A lower bound from overlapping impurity models for a C₂₂H₁₆ hydrocarbon with four hexagons in the Hubbard model

The molecule is C₂₂H₁₆, with the SMILES c1ccc(-c2ccc3ccc(-c4ccccc4)cc3c2)cc1. Its 22 carbons, numbered in that order, have one π orbital each, and the 25 bonds are 1–2–…–17, 18–19–20, 21–22, 1–22, 4–21, 5–20, 8–19, 11–18 and 12–17. The Hamiltonian is H = −t Σ hᵢⱼ + U Σ nᵢ↑nᵢ↓, where hᵢⱼ = Σσ (c†ᵢσ cⱼσ + h.c.) hops along a bond. Here t = 1 and U = 2, so energies are in units of t.

We bound E₀, the lowest energy of this finite lattice model with 22 π electrons, by writing H as small impurity models plus free electrons.

Bounds are rounded outwards (lower ones down, upper ones up, after a tiny safety margin that can shift even round values). Gaps and their percentages come from the printed numbers.

The Hückel levels are ±2.423, ±2.214, ±2.030, ±1.675, ±1.414, ±1.231, ±1 (three times), ±0.700 and ±0.539, so 22 free electrons close a shell below a gap of 1.078. The best determinant found gives −19.455 and a matrix-product state of bond dimension 320 gives E₀ ≤ −20.885. The difference, 1.430, serves as the correlation energy.

Let P be the spin-summed density matrix of free electrons at a temperature τ. For τ = 0.5, the best of seven tried for single atoms, the chemical potential is 0.00 and the occupations, each rounded from its full value, are 1.98 (×2), 1.97, 1.93, 1.89, 1.84, 1.76 (×3), 1.60, 1.49, 0.51, 0.40, 0.24 (×3), 0.16, 0.11, 0.07, 0.03 and 0.02 (×2). In P, atom i is tied to just one other orbital, its bath fᵢ ∝ Σ Pᵢⱼcⱼ over j ≠ i. Since 2n↑n↓ = (n − 1)² + (n − 1), we take from H, for each atom, the two-orbital piece (nᵢ − 1)² − vΣσ(c†ᵢσfᵢσ + h.c.), with fᵢ normalized. What remains has no interaction, and the lowest energies of all the parts add up to a lower bound, although the fᵢ overlap. A piece's lowest energy is 0.5 − √(0.25 + 4v²). Below, fᵢ is row i of 100P, rounded and without its smallest entries, for the first of the equivalent atoms; v is tuned; and the slack is the piece's mean in the symmetry-averaged trial state less its bound.

atoms | fᵢ ∝ | v | energy ≥ | slack
1, 15 | 57c₂ + 57c₂₂ − 16c₄ + 3c₆ + 3c₂₀ | 0.44 | −0.5122 | 0.057
2, 14, 16, 22 | 58c₃ + 57c₁ − 18c₂₁ − 5c₅ | 0.62 | −0.8371 | 0.036
3, 13, 17, 21 | 58c₂ + 52c₄ − 18c₂₂ − 7c₆ − 7c₂₀ | 0.46 | −0.5471 | 0.053
4, 12 | 52c₃ + 52c₂₁ + 43c₅ − 16c₁ − 6c₇ − 5c₁₉ | 0.6 | −0.8001 | 0.059
5, 11 | 53c₂₀ + 51c₆ + 43c₄ − 13c₈ − 7c₁₈ − 5c₂ − 5c₂₂ + 4c₁₀ | 0.56 | −0.7266 | 0.066
6, 10 | 59c₇ + 51c₅ − 14c₁₉ − 8c₉ − 7c₃ − 7c₂₁ + 4c₁₁ + 3c₁ | 0.42 | −0.4776 | 0.059
7, 9 | 59c₆ + 51c₈ − 16c₂₀ − 8c₁₀ − 6c₄ − 3c₁₈ | 0.5 | −0.6181 | 0.055
8 | 51c₇ + 51c₉ + 46c₁₉ − 13c₅ − 13c₁₁ | 0.53 | −0.6721 | 0.072
18, 20 | 53c₁₁ + 52c₁₉ − 16c₉ − 7c₅ − 7c₁₃ − 7c₁₇ − 3c₇ + 3c₁₅ | 0.36 | −0.3766 | 0.081
19 | 52c₁₈ + 52c₂₀ + 46c₈ − 14c₆ − 14c₁₀ − 5c₄ − 5c₁₂ | 0.74 | −1.0622 | 0.048

The 22 pieces add up to at least −14.2935. H's one-body matrix less theirs has eigenvalues e = ±1.2187, ±0.9802, ±0.7622, ±0.5390, ±0.3249, ±0.1552, ±0.0881, ±0.0015 and ±0.0013 (three times), and the remainder is Σ e(n − 1) over those orbitals. With 22 electrons Σ e(n − 1) is at least −8.148, so E₀ ≥ −8.148 − 14.2935 = −22.4415. The 22 pieces' slacks add up to 1.230, which is 79% of the 1.5565 between this and the upper bound. The pieces take so much hopping that the gap at the Fermi level shrinks from 1.078 to almost nothing in the remainder.

With P unrounded, τ sets how far the baths reach. A piece can also be a bond with its baths (orthogonalized to it and each other), any one-body terms and tuned shares of U. Each bound is found and verified in about 0.5 s for atoms and 2.2 s for bonds, and gaps are shares of the correlation energy.

τ | neighbours' share of Σ Pᵢⱼ², i ≠ j | E₀ ≥ from 22 atoms | gap | E₀ ≥ from 25 bonds | gap
0.1 | 86% | −22.981 | 147% | −21.694 | 57%
0.2 | 88% | −22.824 | 136% | −21.636 | 53%
0.3 | 90% | −22.609 | 121% | −21.564 | 47%
0.5 | 95% | −22.432 | 108% | −21.485 | 42%
0.7 | 97% | −22.535 | 115% | −21.452 | 40%
1 | 99% | −22.827 | 136% | −21.529 | 45%
2 | 99.9% | −23.396 | 176% | −21.785 | 63%

Without baths, the bounds and gaps are −30.456 (669%) for atoms, −27.784 (482%) for bonds, −24.335 (241%) for triples and −22.369 (104%) for connected sets of four. At best, −21.452 ≤ E₀ ≤ −20.885. At other U, the best of those temperatures give:

U | best determinant | E₀ ≤ | τ | E₀ ≥ from atoms | gap | τ | E₀ ≥ from bonds | gap
0.5 | −27.705 | −27.794 | 0.2 | −27.950 | 175% | 0.1 | −27.844 | 56%
1 | −24.955 | −25.310 | 0.3 | −25.847 | 151% | 0.2 | −25.504 | 55%
4 | −11.567 | −14.288 | 1 | −17.419 | 115% | 1 | −15.329 | 38%
8 | −6.121 | −8.007 | 2 | −11.280 | 174% | 2 | −9.001 | 53%